A pseudospin-9/2 Bose gas with collision energies 9, 6, 3, 0, 5: bounds for all particle numbers

N bosons share the 10 states of a pseudospin f = 9/2, such as the lowest Landau level of a sphere with 9 vortices. With n_F the number of pairs of total spin F = 1, 3, 5, 7, 9,
H = 9 n₁ + 6 n₃ + 3 n₅ + 5 n₉.
Bound the ground-state energy E_N for every N, and the energy per pair e = lim 2E_N/N².

Bounds are rounded outwards (lower ones down, upper ones up). Gaps and percentages come from the printed numbers.

The energy per pair is linear in the fractions x_F of pairs with each F, and any condensate bounds it from above. In one Zeeman state the x_F are squared Clebsch–Gordan coefficients, and the energies are about 5 for |9/2⟩, 2.647 for |7/2⟩, 3.087 for |5/2⟩, 3.838 for |3/2⟩ and 4.478 for |1/2⟩. The lowest has x = (0, 0, 0, 8/17, 9/17). Among all superpositions of two Zeeman states, the following have the two lowest interior minima. The state √p |7/2⟩ + √(1 − p) |−1/2⟩ has at most (45/17) p² + 4.4785 (1 − p)² + 4.9700 p(1 − p), which is at most 2.635 at p = 37/40. The state √p |9/2⟩ + √(1 − p) |3/2⟩ has 5 p² + (9329/2431) (1 − p)² + (35/17) p(1 − p), which is at most 2.675 at p = 0.414. Varying all 10 amplitudes gives e ≤ 2.635, with x ≈ (0.001, 0.038, 0.015, 0.475, 0.471).

For k = 1, …, 9, the rank-k multipole's square, N + 2 Σ R_k(F) n_F with the 6j symbol R_k(F) = 10{9/2 9/2 F; 9/2 9/2 k}, isn't negative. So G_k = Σ R_k(F) x_F ≥ −1/(N − 1), which tends to 0. Minimizing over the x_F under such conditions bounds e from below. Start from e ≥ 0 at x₇ = 1, and each time impose the violated one that gains most.
1. G₂ = (58 x₁ + 23 x₃ − 19 x₅ − 32 x₇ + 36 x₉)/66 is −16/33 there. Imposing G₂ ≥ 0 gives e ≥ 2.352, at x₇ = 9/17 and x₉ = 8/17. In its place, G₃ (which was −0.26) would give 1.099.
All 9 now hold. As Σ x_F = 1,
9 x₁ + 6 x₃ + 3 x₅ + 5 x₉ = 40/17 + (165/34) G₂ + (81/34) x₁ + (133/68) x₃ + (139/68) x₅,
so for every N, (40/17) N(N − 1) − (165/34) N ≤ 2E_N ≤ 2.635 N(N − 1).

Unrounded, the best condensate has, for k ≤ 8, G₁ ≈ 0.41, G₂ ≈ 0.036, G₃ ≈ 0.024, G₄ ≈ 0.17, G₅ ≈ 0.24, G₆ ≈ 0.14, G₇ ≈ 0.048, G₈ ≈ 0.032. With its energy rounded up to 2.635, the excess of 0.283 over 2.352 comes from the certificate's terms (multiplier times value in the unrounded state), led by (165/34)·0.0362 for G₂ (62%), (133/68)·0.0377 for x₃ (26%) and (139/68)·0.0151 for x₅ (11%).

Any q of the bosons have at least the q-particle ground energy, so that energy per pair also bounds e. It can be taken for the plain H, or after subtracting the best multiples of the G_k.
q | levels | e ≥, plain | e ≥, with G_k | gap | time
2 | 5 | 0.000 | 2.352 | 30% | 1 ms
3 | 15 | 1.244 | 2.352 | 30% | 50 ms
4 | 43 | 1.675 | 2.352 | 30% | 80 ms
6 | 227 | 2.031 | 2.352 | 30% | 0.1 s
8 | 910 | 2.192 | 2.352 | 30% | 1 s
Gaps are shares of 197/55 − 2.635, the gain over the mean pair energy. So 2.352 ≤ e ≤ 2.635. With the energy capped at that upper bound, the linear program proves that the optimal condensate has x₁ ≤ 0.044 and a spin per boson, √(24.75 G₁), of 2.55 to 3.50.

At finite N, the bounds on E_N are:
N | ≥ (same certificate) | ≥ (linear program at this N) | ≤ (diagonalization) | ≤ (condensate)
5 | 11.3 | 11.3 | 18.1 | 26.4
6 | 20.7 | 20.7 | 30.5 | 39.6
8 | 46.4 | 46.4 | 61.5 | 73.8
9 | 62.8 | 62.8 | 80.8 | 94.9
12 | 126.1 | 126.1 | 154.9 | 174.0